Enclosing the natural occupation numbers of sulfur trioxide

Sulfur trioxide, SO₃, is trigonal planar, in the yz plane with one bond along z. It has S–O = 1.45 Å. Ĥ is the Coulomb Hamiltonian of 24 electrons (16 more are frozen) in 14 orbitals: 4a₁′² 3e′⁴ 5a₁′² 4e′⁴ 2a₂″² 5e′⁴ 1e″⁴ 1a₂′² of Hartree–Fock (RHF) in cc-pVDZ, and the lowest 2 of the 4 virtual combinations closest to the STO-3G space. Its rounded integrals define a finite-basis problem, not the continuum one. Energies are in mEh, with totals counted from E(RHF) = −621.988 Eh. The Fock levels are 4a₁′ −1573 (61% on O), 3e′ −1430 (78% on O), 5a₁′ −877 (79% on O), 4e′ −741 (78% on O), 2a₂″ −739 (51% on O), 5e′ −604 (100% on O), 1e″ −557 (100% on O), 1a₂′ −530 (100% on O), 3a₂″ 77 (51% on S) and 6a₁′ 246 (60% on O). Percentages are uncertified weights of orbitals on sets of like atoms and, below, of vectors in excitations i → a of the RHF determinant (only the largest are listed).

ψ is the lowest of 861 ¹A₁ states (in C₂v), and n₁ ≥ … ≥ n₁₄ are the eigenvalues of its spin-summed one-electron density matrix. Given sharp floors L under its energy and β under the next level, bound them from the energies E and occupations of trial states φ: Ritz vectors in the Hartree–Fock determinant's Krylov spaces. Bounds are rounded outwards. Widths are taken from the printed bounds; other table entries, intermediate steps and diagnostics use unrounded values.

As an exception, sums of occupations come from their rounded bounds. The margin (±) from Weyl's inequality is rounded up.

The second ¹A₁ level (73% 1e″ → 3a₂″), rounded down, is β = 263. A verified Cholesky factorization of Ĥ − β plus a rank-one term proves that only ψ lies below it (this step needs the whole matrix, and is not timed below). A converged Temple bound gives L ≈ −69.622. By Eckart, the angle between φ and ψ has sin²θ ≤ (E − L)/(β − L). Half of any orbital's occupation is a probability, sin²α, and no measurement separates two states by more than their angle, so α moves by at most θ. By min–max this holds for each n_k.

Krylov 4 lies 1.4612 above L, so θ ≤ arcsin √(1.4612/332.622) ≈ 0.06633. Its n₁₃ = 0.0621 has α = 0.1771, so ψ's lies between 2 sin²(0.1771 − θ) and 2 sin²(0.1771 + θ), in [0.024, 0.117]. Its n₁₂ = 1.9769 has α = 1.4631, so ψ's lies between 2 sin²(1.4631 − θ) and 2 sin²(1.4631 + θ), in [1.940, 1.997]. Weyl's inequality with the trace distance gives only n₁₃ = 0.0621 ± 0.133, which does not even prove it positive. The last column divides by the uncertified true n₁₃ = 0.0684.
φ | dimension | ms to find φ | E − L | θ ≤ | true θ (uncertified) | n₁₂ of φ | of ψ | n₁₃ of φ | of ψ | width/n₁₃
RHF | 1 | <0.1 | 69.6 | 0.476 | 0.24 | 2 | [1.581, 2] | 0 | [0, 0.419] | 6.1
Krylov 2 | 2 | 3 | 13.5 | 0.203 | 0.12 | 1.9898 | [1.853, 2] | 0.0304 | [0, 0.206] | 3.0
Krylov 4 | 4 | 5 | 1.46 | 0.0664 | 0.045 | 1.9769 | [1.940, 1.997] | 0.0621 | [0.024, 0.117] | 1.4
Krylov 6 | 6 | 8 | 0.162 | 0.0221 | 0.014 | 1.9731 | [1.962, 1.983] | 0.0683 | [0.053, 0.086] | 0.48
Krylov 8 | 8 | 10 | 0.0162 | 0.00699 | 0.0043 | 1.9728 | [1.9694, 1.9760] | 0.0682 | [0.063, 0.074] | 0.16
Krylov 12 | 12 | 14 | 4.71×10⁻⁵ | 0.000377 | 0.00018 | 1.9727 | [1.97248, 1.97283] | 0.0684 | [0.06809, 0.06865] | 0.0082

With Krylov 12's θ ≤ 0.000377:
occupation | φ's natural orbital | in φ | α | in ψ
n₁, n₂ | 47% 5e′ | 1.99988 | 1.56313 | [1.999870, 1.999894]
n₃ | 100% 1a₂′ | 1.99984 | 1.56177 | [1.999823, 1.999851]
n₄ | 81% 4a₁′ | 1.99967 | 1.55802 | [1.999654, 1.999693]
n₅, n₆ | 78% 3e′ | 1.99963 | 1.55715 | [1.999606, 1.999648]
n₇ | 81% 5a₁′ | 1.99278 | 1.51067 | [1.99268, 1.99287]
n₈ | 100% 2a₂″ | 1.98728 | 1.49096 | [1.98715, 1.98740]
n₉, n₁₀ | 53% 5e′ | 1.98336 | 1.47946 | [1.98322, 1.98350]
n₁₁, n₁₂ | 100% 1e″ | 1.97266 | 1.45360 | [1.97248, 1.97283]
n₁₃ | 100% 3a₂″ | 0.06837 | 0.18596 | [0.06809, 0.06865]
n₁₄ | 100% 6a₁′ | 0.04100 | 0.14367 | [0.04078, 0.04122]

The weak occupations, from n₁₃ on, add up to [0.1088, 0.1099], while 24 less the others gives [0.1084, 0.1104]. Between 0.02 and 1.98, a common rule for choosing active orbitals, lie n₁₁ to n₁₄, and provably no others. Lowering L by 0.1 would widen n₁₃ to [0.056, 0.082], by 1 to [0.034, 0.114] and by 10 to [0.0004, 0.2452].

Varying S–O, with new orbitals, Krylov 12 gives:
S–O | E − L | β − L | θ ≤ | n₁₂ of φ | of ψ | n₁₃ of φ | of ψ
1.45 Å | 4.71×10⁻⁵ | 333 | 0.000377 | 1.9727 (1e″) | [1.97248, 1.97283] | 0.0684 (3a₂″) | [0.06809, 0.06865]
1.70 Å | 0.000924 | 173 | 0.00232 | 1.9387 (1e″) | [1.9371, 1.9404] | 0.1513 (3a₂″) | [0.1488, 0.1538]
2.00 Å | 0.00852 | 104 | 0.00904 | 1.9472 (1e″) | [1.941, 1.953] | 0.1645 (3a₂″) | [0.154, 0.175]
2.30 Å | 0.00374 | 126 | 0.00546 | 1.9777 (5e′) | [1.9753, 1.9800] | 0.0592 (3a₂″) | [0.0556, 0.0630]

So n₁₃ is higher at 2.00 Å than at any other value shown.